Bounds from concavity in the infinite-U Hubbard model on the square lattice of coupled ladders at n = 1/4

Spin-½ electrons move on an infinite two-dimensional lattice with sites A and B in each cell, and the operators c are projected so that no site is doubly occupied. Each cell's bonds, with the far end's cell offset in brackets, are of three types:
  α (in ladders): A–B, with t = 1
  β (in ladders): A–A(0,1), B–B(0,1), with t = 1
  γ (between ladders): B–A(1,0), with t = 0.7
Each site has four bonds.

  H = −Σ_bonds t T_ij,

with T_ij = Σ_σ (c†_iσ c_jσ + h.c.) and n_i = n_i↑ + n_i↓. There are n = 1/4 electrons per site, or 1/2 per cell, and e is the ground-state energy per site. Let x = 0.7 be the hopping on the γ bonds. What do energy bounds at other values of x prove about w = ⟨∂H/∂x⟩ per site, in any ground state at x = 0.7?

Bounds on e and w are rounded outwards (lower ones down, upper ones up). Gaps come from the printed numbers.

Here w = −0.5⟨T_ij on γ bonds⟩, averaged over equivalent terms. The ground state at x = 0.7 is a trial state at any other x, so e(x) ≤ e(0.7) + (x − 0.7)w. A lower bound at a larger x therefore limits w from below, and one at a smaller x from above.

Lower bounds come from Anderson's argument. In a symmetry-averaged state equivalent terms have equal means, so one cell of H − μ Σ n_i has the same mean as any cluster operator h with the same total coefficient for each type of term. That mean is at least the lowest level of h over all particle numbers. All sites are equivalent. The coefficients are optimized on the sites B00 A01 B01 B02 A11, and then on A00 B00 A01 B01 A02 B02 A03 B03 A11 A12, there with T_ij and S_i·S_j allowed on further pairs (S_i the spin at i), in 9 s a point. Sites are named by position, so B10 is site B of cell (1,0). Upper bounds are from mean-field states or strips in matrix-product states of bond dimension up to 64. The gap between the two is given relative to the energy that the upper bound gains over uncorrelated sites, filled at random. These have energy 0.

At x = 0.7, with sites numbered from 1 as listed, the coefficients on five sites, at μ = −2.06, round to
  h = −T_23 − 2(T_13 + T_34)/2 − 0.7 T_35 + 0.86(n_1 + n_4)/2 + 0.43 n_2 + 2.63 n_3 + 0.2 n_5.
With 0, 1, 2, … electrons the lowest levels are about 0.00, −0.668, −0.668, −0.22, 0.43, 4.12. The proved minimum gives e ≥ [−0.6685 − 2.06 × 0.5]/2 ≥ −0.850. A separate certificate, not shown, has less rounded coefficients, and its own minimum over all particle numbers gives −0.849.

At x = 1.4, the coefficients on five sites, at μ = −2.45, round to
  h = −T_23 − 2(T_13 + T_34)/2 − 1.4 T_35 + 0.72(n_1 + n_4)/2 + 0.36 n_2 + 3.13 n_3 + 0.69 n_5.
The levels are about 0.00, −0.793, −0.794, −0.22, 0.50, 4.90. The proved minimum gives e ≥ [−0.7940 − 2.45 × 0.5]/2 ≥ −1.010.

The table's other lower bounds, including all those on 10 sites, come from separate certificates that are not shown. Unless stated otherwise, what follows uses the better lower bound in each row.
x | lower bound, 5 sites | lower bound, 10 sites | upper bound | gap
0 | −0.751 | −0.662 | – | –
0.175 | −0.759 | −0.670 | – | –
0.35 | −0.782 | −0.692 | −0.617 | 12%
0.525 | −0.814 | −0.726 | – | –
0.7 | −0.849 | −0.763 | −0.634 | 20%
1.05 | −0.928 | −0.839 | – | –
1.4 | −1.010 | −0.918 | −0.736 | 25%
2.1 | −1.179 | −1.081 | – | –
2.8 | −1.350 | −1.248 | – | –

The chords from x = 0.7 are:
  to 0: w ≤ (−0.634 + 0.662)/0.7 ≤ 0.040
  to 0.175: w ≤ (−0.634 + 0.670)/0.525 ≤ 0.069
  to 0.35: w ≤ (−0.634 + 0.692)/0.35 ≤ 0.166
  to 0.525: w ≤ (−0.634 + 0.726)/0.175 ≤ 0.526
  to 1.05: w ≥ (−0.839 + 0.634)/0.35 ≥ −0.586
  to 1.4: w ≥ (−0.918 + 0.634)/0.7 ≥ −0.406
  to 2.1: w ≥ (−1.081 + 0.634)/1.4 ≥ −0.320
  to 2.8: w ≥ (−1.248 + 0.634)/2.1 ≥ −0.293
So −0.293 ≤ w ≤ 0.040, from x = 2.8 and 0. The trial state has −0.064 (uncertified). With five sites the range is −0.341 to 0.168. The short chord to 1.05 is not the best, and over so small a step the gap 0.129 amounts to 0.37 in w.

At x = 0.35 the best chords go to 2.8 and 0: w ≥ (−1.248 + 0.617)/2.45 ≥ −0.258 and w ≤ (−0.617 + 0.662)/0.35 ≤ 0.129, against 0.000 in the trial state.
At x = 1.4 the best chords go to 2.8 and 0.175: w ≥ (−1.248 + 0.736)/1.4 ≥ −0.366 and w ≤ (−0.736 + 0.670)/1.225 ≤ −0.053, against −0.213 in the trial state.
These two ranges overlap, so they do not prove that w changes at all. Concavity also fills in the table: e(0.875) is at least the average of −0.763 and −0.839, so at least −0.801, and at most −0.634 + 0.175 × (0.040) ≤ −0.627.